Raising a lower bound a few operators at a time: 6 electrons in 5 orbitals of aniline

Aniline (C₆H₇N, SMILES Nc1ccccc1, with its heavy atoms numbered from the left). Bond lengths in Å: C3–C4, C6–C7 1.38; C4–C5, C5–C6, C2–C7 1.39. We keep 6 electrons in 5 localized RHF/6-31G orbitals, and freeze the other 44. Filled in the mean field: 1 = sp(N), 2 = π(C2–C7–C6), 3 = πy(C4–C5–C6). Empty: 4 = πy*(C3–C4–C5), 5 = πy*(C5–C6–C7).

Let a_p and b_p remove an up and a down electron from orbital p, and E_pq = a_p†a_q + b_p†b_q. Then H = Σ h_pq E_pq + ½ Σ (pq|rs) (E_pq E_rs − δ_qr E_ps) is defined by these rounded integrals, with h_pq = h_qp and (pq|rs) = (qp|rs) = (rs|pq). Any others are set to zero. That can drop small repulsion integrals. With that and the rounding, this H is only a model of the active space. Energies are in millihartree.
h11 = −1803, h22 = −1692, h33 = −1546, h44 = −1086, h55 = −1282, h12 = 52, h13 = −36, h14 = 6, h15 = −12, h23 = −52, h24 = 41, h25 = −28, h34 = −48, h35 = 35, h45 = 65
(11|11) = 652, (11|22) = 211, (11|33) = 143, (11|44) = 160, (11|55) = 160, (22|22) = 401, (22|33) = 254, (22|44) = 231, (22|55) = 355, (33|33) = 397, (33|44) = 347, (33|55) = 347, (44|44) = 442, (44|55) = 267, (55|55) = 442
(12|12) = 4, (13|13) = 2, (14|14) = 2, (15|15) = 2, (23|23) = 26, (24|24) = 22, (25|25) = 73, (34|34) = 69, (35|35) = 69, (45|45) = 31
(11|12) = −8, (11|13) = 5, (11|14) = 15, (11|15) = 15, (11|23) = −18, (11|24) = −10, (11|25) = 24, (11|34) = −6, (11|35) = −6, (11|45) = −17, (22|12) = 8, (22|13) = 6, (22|14) = −4, (22|15) = 7, (22|23) = 16, (22|24) = −40, (22|25) = 40, (22|34) = 7, (22|35) = −43, (22|45) = −24, (33|12) = 2, (33|13) = −9, (33|14) = −10, (33|15) = −10, (33|23) = 14, (33|24) = 18, (33|25) = −42, (33|34) = 39, (33|35) = 39, (33|45) = 51, (44|12) = −2, (44|13) = −4, (44|14) = −3, (44|15) = −9, (44|23) = −24, (44|24) = 43, (44|25) = −8, (44|34) = −42, (44|35) = 45, (44|45) = 18, (55|12) = 11, (55|13) = −4, (55|14) = −9, (55|15) = −3, (55|23) = 49, (55|24) = −22, (55|25) = −39, (55|34) = 45, (55|35) = −42, (55|45) = 18
(12|23) = 5, (12|24) = −3, (12|25) = 2, (12|34) = 2, (12|35) = −3, (13|23) = −2, (13|25) = 3, (13|34) = −5, (13|35) = −5, (13|45) = −5, (14|23) = −2, (14|34) = −4, (14|35) = −2, (14|45) = −4, (15|24) = −3, (15|25) = 7, (15|34) = −2, (15|35) = −4, (15|45) = −4, (23|24) = −8, (23|25) = −25, (23|34) = 18, (23|35) = −25, (23|45) = 4, (24|25) = −18, (24|34) = −17, (24|35) = 12, (24|45) = 8, (25|34) = −10, (25|35) = 18, (25|45) = −22, (34|35) = 19, (34|45) = 26, (35|45) = 26

E₀ is the lowest energy of this finite-basis H for N↑ = 3 up and N↓ = 3 down electrons. Write u_p = a_p†a_p and d_p = b_p†b_p for the occupations. ⟨H⟩ is linear in the moments, the expectation values of normal-ordered products, which make up the reduced density matrices (RDMs). As H is real, we can take the state to be real, so that a product and its adjoint have the same moment. We also average every state over exchanging up and down, so that ⟨d1⟩ = ⟨u1⟩ and so on. Minimizing ⟨H⟩ over all values of the moments that meet a chosen set of necessary conditions is a semidefinite program, and gives a lower bound (the variational 2-RDM method, or bootstrap).

The N-representability conditions that we impose are:
- Sum rules: ⟨(N↑ − 3)X⟩ = ⟨(N↓ − 3)X⟩ = 0, where X is 1, a_p†a_q or b_p†b_q.
- Box bounds: a product of occupations has a moment between 0 and 1, and any other moment is within ±0.5.
- ⟨A†A⟩ ≥ 0 for each single operator A that is a product of one or two creators or annihilators.
- The square O†O has ⟨O†O⟩ ≥ 0 for every real combination O of the operators in a chosen basis, so that their moment matrix ⟨A†B⟩ is positive semidefinite. It has a block for each way of changing N↑ and N↓, up to exchanging them: a†a (with b†b and 1), a†b, aa, ba, a†a†, a†b†, a and a†. Complete blocks give the P (pair), Q (hole pair) and G (particle–hole) conditions.

This H is small enough to diagonalize, so we do that first. To make a trial state, we take the main kets of the exact lowest state, and optimize and round their amplitudes. This trial state, which we don't normalize, gives an upper bound. In its kets, pq creates the singlet pair a_p†b_q† + a_q†b_p†, and pp creates a_p†b_p†.
ψ = 500|11 22 33⟩ − 43|11 33 55⟩ − 38|11 22 44⟩ − 32|11 22 55⟩ + 19|11 33 45⟩ − 16|11 23 44⟩ − 13|11 33 44⟩ − 12|11 22 45⟩ + 12|11 23 55⟩ − 10|11 24 35⟩ + 8|11 24 33⟩ − 8|11 25 33⟩ − 7|11 22 34⟩ + 6|11 44 55⟩ + 5|12 33 55⟩ + 4|11 25 34⟩ − 4|13 22 44⟩ + 2|11 34 55⟩ − 2|12 33 45⟩
Its energy is U ≈ −6286.883, and its correlation energy, counted from its first ket, is 23. The orbitals hold 2.00, 1.97, 1.97, 0.02 and 0.03 electrons, each rounded separately. By the gap we mean U minus the lower bound, and by a gain or loss a rise or fall of the lower bound. We also solve with complete blocks beforehand, and use that bound and E₀ to judge our progress and decide when to stop.

We start from 35 operators, and add 20 by a quick search that, after each solve, takes the candidate with the highest estimated gain per operator. That gives this basis:
Complete blocks: a†a†, a†b†
Block a†a: a2†a5, a3†a5, a4†a2, a4†a3, a4†a5, b3†b4, b4†b5, b5†b2, b5†b3
Block ba: b2a2, b3a2, b4a2, b5a2, b3a3, b4a3, b4a4, b5a4, b3a5, b4a5, b5a5
The bound is then −6302.02.

At each step we look for single operators or small groups that would rule out the current minimizer, and shortlist them, mainly by cheap estimates that use ψ. We try each candidate by solving again, and keep the one that raises the bound most per operator. Those that we show or work through are picked afterwards: the winner, and a sample that favours large gains and violations. Choices are made before rounding, and ties or very near ties are broken arbitrarily. Gains, losses and computed bounds follow from the rounded gaps, so a very small gain or loss shows as zero. Moments, matrix entries, weights and other diagnostics are each rounded from unrounded values, so they can disagree in the last digits, or show as zero when small. Numbers are computed in floating point unless they are called proved. Proved bounds are rounded outwards, and the windows between them come from the printed numbers, as do percentages. By the minimizer we mean the optimal moments, taken near their analytic centre if they aren't unique.

In tables, O combines the new operators, and perhaps some already in the basis, so that its square has a negative average at the minimizer.

Steps 1 to 3, showing only what we keep:
step | gap | add | O | ⟨O†O⟩ | in ψ | gain
1 | 15.14 | a3†a4, b4†b3 | a2†a5 − a3†a4 − 0.2 b4†b3 + 0.2 b5†b2 | −0.050 | 0.026 | 2.44
2 | 12.70 | a5†a4 | b4†b5 − 0.9 a5†a4 | −0.0090 | 0.015 | 0.91
3 | 11.79 | b1a5 | b1a5 − 0.8 b4a4 − 0.7 b5a4 | −0.041 | 0.023 | 0.83

The dual solution is a certificate: it writes ⟨H⟩ as the bound plus nonnegative terms, such as weighted squares. A term's slack is its value in ψ, so the slacks add up to the gap and show where the bound, or ψ, falls short. In a tight certificate, an operator's square can therefore have a large weight only if the operator nearly annihilates ψ. A certificate's split into squares isn't unique, so squares that we quote in different places can come from different splits.

Step 4. The gap is 10.96. We try 30 candidates.
Slack in each block or other part of the certificate, leaving out any that rounds to zero: a†a 1.6, ba 3.2, a†a† 1.7, a†b† 4.5.
The off-diagonal moments that lower the minimizer's energy most, relative to ψ, are ⟨a2†b3†b5a4⟩ = −0.11 (−0.02 in ψ; coefficient 48 in ⟨H⟩, counting every term with this moment), ⟨a3†b3†b5a5⟩ = −0.092 (−0.062 in ψ; coefficient 138 in ⟨H⟩) and ⟨d3a3†a5⟩ = −0.016 (−0.001 in ψ; coefficient 156 in ⟨H⟩).
As a check, we then solve for each operator not yet in block a†a, with these gains: the constant → 0.05; u1 → 0.05; a1†a2 → 0.09; a1†a3 → 0.12; a1†a4 → 0.02; a1†a5 → 0.22; a2†a1 → 0.01; u2 → 0.05; a2†a3 → 0.05; a2†a4 → 0.64; a3†a1 → 0.01; a3†a2 → 0.03; u3 → 0.05; a4†a1 → 0.21; u4 → 0.04; a5†a1 → 0.06; a5†a2 → 0.17; a5†a3 → 0.09; u5 → 0.06; d1 → 0.05; b1†b2 → 0.04; b1†b3 → 0.14; b1†b4 → 0.27; b1†b5 → 0.20; b2†b1 → 0.01; d2 → 0.04; b2†b3 → 0.02; b2†b4 → 0.52; b2†b5 → 0.25; b3†b1 → 0.01; b3†b2 → 0.02; d3 → 0.05; b3†b5 → 0.33; b4†b1 → 0.03; b4†b2 → 0.72; d4 → 0.16; b5†b1 → 0.25; b5†b4 → 0.17; d5 → 0.06.
The best of these is also the best of our candidates. We keep b4†b2, which moves an electron from π(C2–C7–C6) to πy*(C3–C4–C5).

If a square averages to −v at the minimizer, forcing it up to zero should raise the bound by about kv²/2, where k is its stiffness. A new operator often gains more than that, since it allows other squares too. One extra solve gives the stiffness of every square: 1/k = gᵀ(∇²Φ)⁻¹g, where g is the gradient of that average with respect to the independent moments, and Φ = −μ Σ log det is the interior-point solver's barrier, summed over the blocks and scalar inequalities, at the central path's point with μ = gap/200.

Step 5. The gap is 10.24. We try 29 candidates, and show 6.
Terms with most slack, taking at most one from each block: the square of b3a5 + 0.81 b4a3 − 0.76 b5a5 + 0.65 b4a5 + … with weight 95 has 1.3; the square of a2†a5 − 0.92 a3†a4 + 0.85 a5†a4 − 0.63 b4†b5 + … with weight 89 has 1.0; the square of a2†a5† + 0.61 a3†a5† − 0.53 a3†a4† − 0.39 a2†a4† + … with weight 158 has 1.0.
The minimizer has ⟨a1†b4†b5a4⟩ = 0.022 (0.000 in ψ; coefficient −16 in ⟨H⟩), ⟨a1†b4†b5a5⟩ = 0.020 (0.000 in ψ; coefficient −16 in ⟨H⟩), ⟨u1d4⟩ = 0.022, ⟨u4d5⟩ = 0.015, ⟨u5d5⟩ = 0.022 and ⟨d5a4†a5⟩ = −0.002. For O = b4a1 − 0.9 b5a4 − 0.7 b5a5,
⟨O†O⟩ = ⟨u1d4⟩ + 0.81⟨u4d5⟩ + 0.49⟨u5d5⟩ − 1.8⟨a1†b4†b5a4⟩ − 1.4⟨a1†b4†b5a5⟩ + 1.26⟨d5a4†a5⟩ = 0.022 + 0.012 + 0.011 − 0.040 − 0.028 − 0.003 = −0.026, against 0.019 in ψ.
Adding b4a1 would give the enlarged matrix the lowest eigenvalue −0.020, whose eigenvector's square has stiffness 860, which suggests a gain of 0.17. It gains 0.43.
Other candidates:
add | lowest eigenvector of the enlarged matrix | eigenvalue −v | eigenvector's square in ψ | k | kv²/2 | gain
a2†a4 | 0.7 a3†a5 + 0.6 a2†a4 − 0.3 a5†a4 + 0.1 b5†b3 + … | −0.0032 | 0.0053 | 13000 | 0.07 | 0.19
b1†b4 | 0.7 b1†b4 − 0.6 a5†a4 + 0.1 b4†b5 + 0.1 a2†a5 + … | −0.019 | 0.0047 | 700 | 0.13 | 0.33
b2†b4 | 0.6 a2†a5 + 0.5 b2†b4 − 0.5 b3†b4 + 0.4 a3†a5 + … | −0.0055 | 0.0031 | 17000 | 0.26 | 0.58
a1†b5, a4†b4, a5†b4 | 0.7 a1†b5 + 0.5 a4†b4 + 0.4 a5†b4 | −0.025 | 0.0027 | 710 | 0.22 | 0.25
b2a3 | 0.7 b4a4 − 0.4 b4a3 − 0.3 b4a5 − 0.08 b2a3 + … | −0.0036 | 0.0032 | 54000 | 0.35 | 0.56
We keep b2†b4, which moves an electron from πy*(C3–C4–C5) to π(C2–C7–C6). Since b2†b4 takes an electron from the nearly empty πy*(C3–C4–C5), it nearly annihilates ψ, and its square averages to only 0.0046 there. The new certificate has b2†b4 in the square of a3†a5 + 0.85 a2†a5 − 0.69 b3†b4 + 0.39 a5†a4 + 0.35 b2†b4 + …, with weight 112, and its cross terms with b2†b4 supply 31 of the coefficient 32 of ⟨a2†b4†b5a4⟩ in ⟨H⟩.

Step 6. The gap is 9.66. We try 29 candidates, and show 6.
The minimizer has ⟨a1†b4†b5a4⟩ = 0.022 (0.000 in ψ; coefficient −16 in ⟨H⟩), ⟨a1†b4†b5a5⟩ = 0.020 (0.000 in ψ; coefficient −16 in ⟨H⟩), ⟨u1d4⟩ = 0.021, ⟨u4d5⟩ = 0.015, ⟨u5d5⟩ = 0.021 and ⟨d5a4†a5⟩ = −0.003. For O = b4a1 − 0.9 b5a4 − 0.7 b5a5,
⟨O†O⟩ = ⟨u1d4⟩ + 0.81⟨u4d5⟩ + 0.49⟨u5d5⟩ − 1.8⟨a1†b4†b5a4⟩ − 1.4⟨a1†b4†b5a5⟩ + 1.26⟨d5a4†a5⟩ = 0.021 + 0.012 + 0.010 − 0.040 − 0.028 − 0.004 = −0.029, against 0.019 in ψ.
Adding b4a1 would give eigenvalue −0.020 and stiffness 850, so we expect 0.17. It gains 0.43.
Other candidates:
add | eigenvector | −v | in ψ | k | kv²/2 | gain
b1†b4 | 0.7 b1†b4 − 0.6 a5†a4 + 0.1 b4†b5 + 0.07 a2†a5 + … | −0.019 | 0.0045 | 680 | 0.12 | 0.26
b1†b5 | 0.7 b1†b5 − 0.6 a5†a4 + 0.2 b4†b5 + 0.1 a3†a4 + … | −0.018 | 0.0046 | 720 | 0.12 | 0.28
b2a3 | 0.8 b4a4 − 0.4 b4a3 − 0.3 b5a5 − 0.08 b2a3 + … | −0.0030 | 0.0028 | 38000 | 0.17 | 0.46
b2a4 | 0.5 b5a2 − 0.5 b2a4 + 0.4 b4a2 − 0.3 b4a4 + … | −0.0047 | 0.0069 | 2600 | 0.03 | 0.20
b3a4 | 0.5 b3a4 + 0.4 b5a4 + 0.4 b3a5 + 0.4 b4a3 + … | −0.0028 | 0.0017 | 23000 | 0.09 | 0.52
We keep b3a4, which takes a pair from πy(C4–C5–C6) and πy*(C3–C4–C5). Since b3a4 takes an electron from the nearly empty πy*(C3–C4–C5), it nearly annihilates ψ, and its square averages to only 0.0044 there. The new certificate has b3a4 in the square of b3a4 + 0.87 b4a3 + 0.84 b5a4 + 0.61 b3a5 + …, with weight 82, and its cross terms with b3a4 supply 101 of the coefficient 204 of ⟨d3a4†a5⟩ in ⟨H⟩.

Step 7. The gap is 9.14. We try 29 candidates, and show 7.
The minimizer has ⟨a1†b4†b5a4⟩ = 0.022 (0.000 in ψ; coefficient −16 in ⟨H⟩), ⟨u4⟩ = 0.021, ⟨u5⟩ = 0.020, ⟨u1d5⟩ = 0.018 and ⟨u4d4⟩ = 0.015. For O = a1†b5 + 0.9 a4†b4,
⟨O†O⟩ = [⟨u5⟩ − ⟨u1d5⟩] + 0.81[⟨u4⟩ − ⟨u4d4⟩] − 1.8⟨a1†b4†b5a4⟩ = 0.002 + 0.005 − 0.040 = −0.033, against 0.0030 in ψ.
Adding a1†b5 and a4†b4 would give eigenvalue −0.019 and stiffness 650, so we expect 0.12. They gain 0.14.
Other candidates:
add | eigenvector | −v | in ψ | k | kv²/2 | gain
a1†a5 | 0.8 a1†a5 − 0.4 a3†a4 − 0.4 a3†a5 + 0.3 a2†a5 + … | −0.0041 | 0.0027 | 17000 | 0.14 | 0.19
a4†a1 | 0.6 b3†b4 − 0.4 a2†a5 − 0.4 a3†a5 − 0.04 a4†a1 + … | −0.0011 | 0.0039 | 83000 | 0.05 | 0.19
a1†b5, a4†b4, a5†b4 | 0.7 a1†b5 + 0.5 a4†b4 + 0.4 a5†b4 | −0.025 | 0.0026 | 740 | 0.23 | 0.26
b1a4 | 0.6 b1a4 − 0.5 b5a5 − 0.5 b4a5 − 0.1 b5a4 + … | −0.017 | 0.0053 | 890 | 0.13 | 0.38
b4a1 | 0.6 b4a1 − 0.6 b5a4 − 0.5 b5a5 − 0.1 b4a3 + … | −0.020 | 0.0057 | 880 | 0.18 | 0.38
b2a4 | 0.5 b2a4 + 0.5 b4a4 − 0.4 b5a2 − 0.4 b5a4 + … | −0.0021 | 0.0051 | 16000 | 0.04 | 0.18
We keep b1a4, which takes a pair from sp(N) and πy*(C3–C4–C5). The new certificate has b1a4 in the square of b3a4 + 0.81 b5a4 − 0.68 b5a2 + 0.41 b4a5 − 0.19 b1a4 + …, with weight 96, and its cross terms with b1a4 supply −15 of the coefficient −16 of ⟨a1†b4†b5a4⟩ in ⟨H⟩.

Step 8. The gap is 8.76. We try 30 candidates, and show 10.
The minimizer has ⟨a2†b3†b5a4⟩ = −0.07 (−0.02 in ψ; coefficient 48 in ⟨H⟩). For A = a3†a5, B = a2†a4, C = b5†b3 and D = b4†b2,
⟨A†A⟩ = ⟨u5⟩ − ⟨u3u5⟩ = 0.0145
⟨A†B⟩ = −⟨a2†a5†a4a3⟩ = −0.00134, ⟨B†B⟩ = ⟨u4⟩ − ⟨u2u4⟩ = 0.0158
⟨A†C⟩ = ⟨a3†b3†b5a5⟩ = −0.0767, ⟨B†C⟩ = ⟨a2†b3†b5a4⟩ = −0.0659, ⟨C†C⟩ = ⟨u3⟩ − ⟨u3u5⟩ = 0.976
⟨A†D⟩ = ⟨a2†b3†b5a4⟩ = −0.0659, ⟨B†D⟩ = ⟨a2†b2†b4a4⟩ = −0.0228, ⟨C†D⟩ = −⟨a2†a5†a4a3⟩ = −0.001, ⟨D†D⟩ = ⟨u2⟩ − ⟨u2u4⟩ = 0.97
So O = A + 0.7B + 0.12C + 0.1D has ⟨O†O⟩ = −0.0018, against 0.0068 in ψ.
Adding a2†a4 would give eigenvalue −0.0035 and stiffness 14000, so we expect 0.09. It gains 0.17.
Other candidates:
add | eigenvector | −v | in ψ | k | kv²/2 | gain
a1†a5 | 0.8 a1†a5 − 0.4 a3†a4 + 0.3 a2†a5 − 0.3 a3†a5 + … | −0.0036 | 0.0025 | 19000 | 0.12 | 0.19
a2†a3 | 0.5 a5†a4 − 0.4 b4†b5 − 0.4 a3†a4 + 0.3 a2†a3 + … | −0.00081 | 0.0044 | 83000 | 0.03 | 0.12
a3†a2 | 0.8 a3†a5 + 0.5 a3†a2 − 0.2 a5†a4 + 0.2 b4†b5 + … | −0.0027 | 0.0051 | 15000 | 0.05 | 0.06
b3†b5 | 0.8 a3†a5 + 0.5 b3†b5 − 0.2 a2†a5 + 0.2 a3†a4 + … | −0.0029 | 0.0032 | 11000 | 0.05 | 0.21
d4 | 0.9 a3†a5 − 0.3 b3†b4 + 0.2 a3†a4 + 0.1 d4 + … | −0.00029 | 0.0024 | 260000 | 0.01 | 0.06
a1†b3, a3†b3 | 0.8 a1†b3 − 0.6 a3†b3 | −0.0016 | 0.0012 | 27000 | 0.03 | 0.08
b1a3 | 0.7 b4a4 + 0.6 b5a5 + 0.2 b4a5 − 0.04 b1a3 + … | −0.0012 | 0.0020 | 160000 | 0.12 | 0.25
b2a3 | 0.8 b4a4 − 0.4 b5a5 − 0.2 b4a5 − 0.08 b2a3 + … | −0.0029 | 0.0031 | 26000 | 0.11 | 0.35
b2a4 | 0.5 b2a4 + 0.4 b4a4 − 0.4 b5a2 − 0.4 b3a4 + … | −0.0025 | 0.0050 | 14000 | 0.04 | 0.23
We keep b2a3, which takes a pair from π(C2–C7–C6) and πy(C4–C5–C6).

Step 9. The gap is 8.41. We try 29 candidates, and show 7.
The minimizer has ⟨a2†b3†b5a4⟩ = −0.07 (−0.02 in ψ; coefficient 48 in ⟨H⟩). For A = a3†a5, B = a2†a4, C = b5†b3 and D = b4†b2,
⟨A†A⟩ = ⟨u5⟩ − ⟨u3u5⟩ = 0.01523
⟨A†B⟩ = −⟨a2†a5†a4a3⟩ = −0.00088, ⟨B†B⟩ = ⟨u4⟩ − ⟨u2u4⟩ = 0.0164
⟨A†C⟩ = ⟨a3†b3†b5a5⟩ = −0.0752, ⟨B†C⟩ = ⟨a2†b3†b5a4⟩ = −0.0703, ⟨C†C⟩ = ⟨u3⟩ − ⟨u3u5⟩ = 0.977
⟨A†D⟩ = ⟨a2†b3†b5a4⟩ = −0.0703, ⟨B†D⟩ = ⟨a2†b2†b4a4⟩ = −0.0223, ⟨C†D⟩ = −⟨a2†a5†a4a3⟩ = −0.001, ⟨D†D⟩ = ⟨u2⟩ − ⟨u2u4⟩ = 0.976
So O = A + 0.7B + 0.13C + 0.1D has ⟨O†O⟩ = −0.0012, against 0.0077 in ψ.
Adding a2†a4 would give eigenvalue −0.0032 and stiffness 17000, so we expect 0.09. It gains 0.18.
Other candidates:
add | eigenvector | −v | in ψ | k | kv²/2 | gain
a1†a5 | 0.8 a1†a5 − 0.4 a3†a4 + 0.3 a2†a5 − 0.3 a3†a5 + … | −0.0036 | 0.0028 | 18000 | 0.12 | 0.18
a1†a5, a2†a4, b3†b5 | 0.6 a1†a5 − 0.5 a3†a5 − 0.3 a2†a4 − 0.3 b3†b5 + … | −0.0061 | 0.0047 | 13000 | 0.24 | 0.51
b4†b1 | 0.6 a3†a4 − 0.5 a5†a4 − 0.4 a2†a5 − 0.014 b4†b1 + … | −0.00017 | 0.0032 | 480000 | 0.01 | 0.03
b5†b1 | 0.8 a2†a5 − 0.4 a3†a5 − 0.4 a3†a4 + 0.04 b5†b1 + … | −0.0015 | 0.0033 | 97000 | 0.11 | 0.23
b2a1 | 0.8 b5a5 − 0.3 b3a5 − 0.3 b4a5 + 0.03 b2a1 + … | −0.0011 | 0.0025 | 180000 | 0.11 | 0.23
b1a3 | 0.8 b4a4 + 0.5 b5a5 + 0.3 b5a4 − 0.04 b1a3 + … | −0.0012 | 0.0019 | 160000 | 0.12 | 0.27
We keep b1a3, which takes a pair from sp(N) and πy(C4–C5–C6).

Step 10. The gap is 8.14. We try 29 candidates, and show 8.
Off the diagonal, the energy is lowered most by ⟨a2†b3†b5a4⟩ = −0.07 (−0.02 in ψ; coefficient 48 in ⟨H⟩), ⟨a3†b3†b4a4⟩ = −0.091 (−0.075 in ψ; coefficient 138 in ⟨H⟩), ⟨a2†b2†b5a5⟩ = −0.098 (−0.085 in ψ; coefficient 146 in ⟨H⟩) and ⟨d2a2†a4⟩ = 0.027 (0.015 in ψ; coefficient −160 in ⟨H⟩).
The minimizer has ⟨u1u5⟩ = 0.0184 (0.0160 in ψ) and ⟨a1†b2†b5a5⟩ = −0.029 (−0.010 in ψ; coefficient 28 in ⟨H⟩). For A = a1†a5, B = a3†a4, C = b4†b3 and D = b5†b2,
⟨A†A⟩ = ⟨u5⟩ − ⟨u1u5⟩ = 0.00084
⟨A†B⟩ = −⟨a1†a4†a5a3⟩ = 0.0006, ⟨B†B⟩ = ⟨u4⟩ − ⟨u3u4⟩ = 0.0173
⟨A†C⟩ = ⟨a1†b3†b4a5⟩ = 0.014, ⟨B†C⟩ = ⟨a3†b3†b4a4⟩ = −0.091, ⟨C†C⟩ = ⟨u3⟩ − ⟨u3u4⟩ = 0.98
⟨A†D⟩ = ⟨a1†b2†b5a5⟩ = −0.029, ⟨B†D⟩ = ⟨a2†b3†b4a5⟩ = 0.027, ⟨C†D⟩ = −⟨a2†a4†a5a3⟩ = 0.00, ⟨D†D⟩ = ⟨u2⟩ − ⟨u2u5⟩ = 0.98
So O = A − 0.3B − 0.04C + 0.04D has ⟨O†O⟩ = −0.0011, against 0.0012 in ψ.
Adding a1†a5 would give eigenvalue −0.0025 and stiffness 22000, so we expect 0.07. It gains 0.16.
Other candidates:
add | eigenvector | −v | in ψ | k | kv²/2 | gain
a1†a2 | 0.7 a3†a5 − 0.6 a1†a2 + 0.3 a3†a4 − 0.1 b3†b4 + … | −0.00089 | 0.0019 | 26000 | 0.01 | 0.02
a2†a4 | 0.6 a3†a5 + 0.6 a2†a4 − 0.4 a5†a4 + 0.2 a3†a4 + … | −0.0028 | 0.0040 | 20000 | 0.08 | 0.18
b3†b5 | 0.8 a3†a5 + 0.5 b3†b5 − 0.3 a2†a5 + 0.2 a3†a4 + … | −0.0026 | 0.0038 | 10000 | 0.03 | 0.14
b2a1 | 0.8 b5a5 − 0.4 b4a5 − 0.3 b3a5 + 0.03 b2a1 + … | −0.0010 | 0.0022 | 200000 | 0.10 | 0.26
b2a1, b1a2, b5a3 | 0.7 b5a5 − 0.3 b3a5 − 0.3 b5a3 − 0.3 b5a4 + … | −0.0025 | 0.0023 | 57000 | 0.18 | 0.46
b4a1 | 0.6 b4a4 − 0.5 b4a3 + 0.4 b4a2 + 0.2 b4a1 + … | −0.00046 | 0.0020 | 140000 | 0.01 | 0.06
b1a2 | 0.8 b5a5 − 0.3 b3a5 − 0.3 b5a4 + 0.04 b1a2 + … | −0.0011 | 0.0022 | 150000 | 0.09 | 0.21
We keep b2a1, which takes a pair from sp(N) and π(C2–C7–C6).

Step 11. The gap is 7.88. We try 48 candidates, and show 5.
Slack by part: single operators 0.3, a†a 2.3, ba 1.9, a†a† 0.8, a†b† 2.6.
Gains from some candidates: a2†a4 → 0.15; a3†a2 → 0.07; a3†a2 and b2†b3 → 0.13; a2†b2, a4†b4 and a5†b5 → 0.10; b1a2 → 0.11.
A larger group can help where its members can't. So when progress is slow, we may also add many of a block's operators at once, and repeatedly drop those that the certificate needs least. Of the groups along the way that are small enough for one step (never over 14) and keep over 15% of the gain that the pruning starts with, we take the one that gains most per operator. Blocks that are hardly violated or lack fewer than four operators are left out. A dash means that the operators added gain too little to be worth pruning, or that pruning left no such group.
block | lowest eigenvalue if complete | missing operators | gain from all | group left by pruning | its gain | per operator
a†a | −0.010 | 37 | 1.61 | a5†a3, b3†b5 | 0.29 | 0.15
a†b | −0.029 | 25 | 2.77 | a2†b5, a3†b4, a3†b5, a4†b2, a4†b3, a5†b2, a5†b3 | 1.31 | 0.19
ba | −0.0017 | 8 | 0.32 | – | – | –
We keep a2†b5, a3†b4, a3†b5, a4†b2, a4†b3, a5†b2 and a5†b3.

Step 12. The gap is 6.57. We try 29 candidates, and show 7.
Terms with most slack: the square of a5†a4 + 0.87 a2†a5 − 0.77 a3†a4 − 0.77 b4†b5 + … with weight 100 has 1.4; the square of a3†a4† − 0.58 a2†a5† − 0.12 a2†a4† + 0.1 a1†a2† + … with weight 122 has 0.8.
add | eigenvector | −v | in ψ | k | kv²/2 | gain
a2†a3 | 0.5 a5†a4 − 0.5 b4†b5 − 0.5 b3†b4 + 0.4 a2†a3 + … | −0.0022 | 0.0055 | 38000 | 0.09 | 0.33
a3†a2 | 0.6 a3†a2 + 0.6 b4†b5 − 0.3 a5†a4 + 0.3 a3†a5 + … | −0.0069 | 0.0062 | 23000 | 0.55 | 1.02
a4†a1 | 0.7 a2†a5 − 0.6 b3†b4 + 0.4 a3†a5 + 0.03 a4†a1 + … | −0.00074 | 0.0031 | 140000 | 0.04 | 0.10
b2†b3 | 0.7 a5†a4 + 0.6 b2†b3 − 0.3 b4†b5 − 0.3 a3†a4 + … | −0.0067 | 0.0047 | 24000 | 0.54 | 1.12
d5 | 0.7 a3†a5 − 0.4 a5†a4 + 0.3 b4†b5 − 0.2 d5 + … | −0.00049 | 0.0031 | 200000 | 0.02 | 0.08
a2†b2, a4†b4 | 0.7 a2†b2 + 0.7 a4†b4 − 0.07 a3†b4 + … | −0.0087 | 0.0020 | 5500 | 0.21 | 0.31
a5†b5 | 0.8 a5†b5 + 0.5 a3†b5 − 0.2 a2†b5 + 0.2 a3†b4 + … | −0.0020 | 0.0024 | 23000 | 0.05 | 0.09
We keep b2†b3, which moves an electron from πy(C4–C5–C6) to π(C2–C7–C6).

At steps 8 and 9 we also tried adding many operators at once and pruning them, but got no better small group. With 19 operators added, the bound is −6292.33 and the gap is 5.45. We stop here to keep the program small.

To judge what completing one block would gain, we can add up kv²/2 over the negative eigenvectors that it would have at the last minimizer:
block | lowest eigenvalue | Σ kv²/2 | gain
a†a | −0.014 | 1.2 | 2.57
a†b | −0.014 | 0.46 | 1.02
aa | 0 | 0 | 0.00
ba | −0.0023 | 0.11 | 0.40
Completing every block, which gives all of P, Q and G, would leave a gap of 1.700. Adding the T1 and T2 conditions as well, ⟨O†O + OO†⟩ ≥ 0 for every cubic O, would leave 0.236.

To see which of the first 11 choices still matter, we take each out of the final basis in turn:
operators | gain when added | loss if removed now
a3†a4, b4†b3 | 2.44 | 1.39
a5†a4 | 0.91 | 2.13
b1a5 | 0.83 | 0.34
b4†b2 | 0.72 | 0.27
b2†b4 | 0.58 | 0.25
b3a4 | 0.52 | 0.95
b1a4 | 0.38 | 0.40
b2a3 | 0.35 | 0.37
b1a3 | 0.27 | 0.34
b2a1 | 0.26 | 0.21
a2†b5, a3†b4, a3†b5, a4†b2, a4†b3, a5†b2, a5†b3 | 1.31 | 2.36

Call an orbital full if it holds over 1.5 electrons in ψ, empty if under 0.5, and otherwise half-full. This is what the bound loses when a whole class of operators is taken out of the basis, leaving aside the constant and any linear operators:
takes electrons from | puts them into | operators | loss
empty | full | 8 | 15.10
full | empty | 10 | 14.69
empty | empty | 3 | 2.40
full | full | 1 | 1.12
full, full | – | 6 | 10.36
empty, full | – | 7 | 92.6
empty, empty | – | 4 | 105.2
– | full, full | 12 | 770
– | empty, full | 18 | 851
– | empty, empty | 5 | 17.44

A cheaper search takes the candidate with the highest score per operator at each step, without trying the others. Let −v be the lowest eigenvalue that the candidate's block would have at the minimizer, and s the average in ψ of that eigenvector's square. From the same start, each score picks up to 18 operators, and stops sooner if it finds no candidate that fits. These are its picks, and the gap after each:
By the violation v: b5a1 → 14.42; b4a1 → 13.87; a3†a4 and b4†b3 → 11.45; b5†b4 → 10.73; b4†b2 → 9.79; b2†b4 → 9.34; a2†a4 → 9.04; a1†a5 → 8.81; a1†a4 → 8.63; b3†b5 → 8.48; b2a3 → 8.07; a3†a2 → 7.90; b2a4 → 7.80; a2†b5, a3†b4, a4†b3 and a5†b2 → 7.53.
By the relative violation v/(v + s): b4a1 → 14.42; b3a4 → 13.48; b5a1 → 13.04; a3†a4 → 12.15; b4†b3 → 11.22; b2†b4 → 10.36; a1†a2 → 10.29; a5†a4 → 9.39; a1†a5 → 9.24; b1†b4 → 9.11; a2†a4 → 8.48; b5a3 → 8.18; b2a3 → 7.97; b4†b2 → 7.71; a1†a4 → 7.64; u5 → 7.61; d5 → 7.45; b2a1 → 7.29.
By their product v²/(v + s): b5a1 → 14.42; b4a1 → 13.87; a3†a4 and b4†b3 → 11.45; a2†a4, a5†a3, b2†b4 and b3†b5 → 9.90; a5†a4 → 8.77; a1†a5 → 8.54; b1†b4 → 8.38; b3a4 → 8.02; a3†a2 and b2†b3 → 7.67; a2†b5, a3†b4, a4†b3 and a5†b2 → 7.14.
By the estimate kv²/2, capped at gap × v/(v + s): b4†b2 → 13.99; b4†b3 → 12.98; a3†a4 → 12.04; b1a5 → 11.24; a5†a4 → 10.24; b2a3 → 9.68; b2†b4 → 9.20; a1†a5 → 8.93; b4a1 → 8.48; b1a3 → 8.21; b2a1 → 8.02; a2†a4 → 7.81; a1†a4 → 7.72; b5a3 → 7.53; a2†b5, a3†b4, a4†b3 and a5†b2 → 7.29.
The search above, which also added many operators at once and pruned them, left 6.57 after 18 operators.

The sum-of-squares certificate for the conditions that we chose, rounded to rational numbers and verified in exact arithmetic, proves E₀ ≥ −6292.34. These are some of its main squares:
weight | operator | slack
277 | b4a4 + 0.38 b5a5 − 0.27 b4a3 + 0.24 b4a2 + … | 0.3
229 | a2†b2† + 0.24 a2†b5† + 0.24 a5†b2† − 0.19 a2†b4† + … | 0.1
192 | a3†a5 + 0.29 b2†b4 − 0.09 b3†b4 + 0.09 b5†b3 + … | 0.2
161 | b5a5 − 0.47 b3a5 − 0.42 b4a2 + 0.27 b4a3 + … | 0.5
157 | a2†a5 − 0.54 b3†b4 + 0.42 a5†a4 − 0.31 a3†a4 + … | 0.5
86 | a3†b5 + 0.97 a3†b4 + 0.76 a2†b5 − 0.13 a4†b3 + … | 0.1
To see why a3†a5 and b5†b3 go together, note that a3†a5|11 22 55⟩ = b5†b3|11 22 33⟩. These kets have amplitudes −32 and 500 in ψ, so they cancel in a3†a5 + 0.064 b5†b3. Its square averages to 0.0024 in ψ, against 0.0064 for a3†a5 alone.
Note that a3†b4|11 22 44⟩ = −a4†b3|11 22 33⟩. These kets have amplitudes −38 and 500 in ψ, so they cancel in a3†b4 − 0.076 a4†b3. Its square averages to 0.0021 in ψ, against 0.0078 for a3†b4 alone.

With the trial state, we have proved −6292.34 ≤ E₀ ≤ −6286.88, a window of 5.46, or 24% of ψ's correlation energy. Our earlier diagonalization gave E₀ ≈ −6287.12, so the lower bound is off by 5.22 and the upper by 0.24.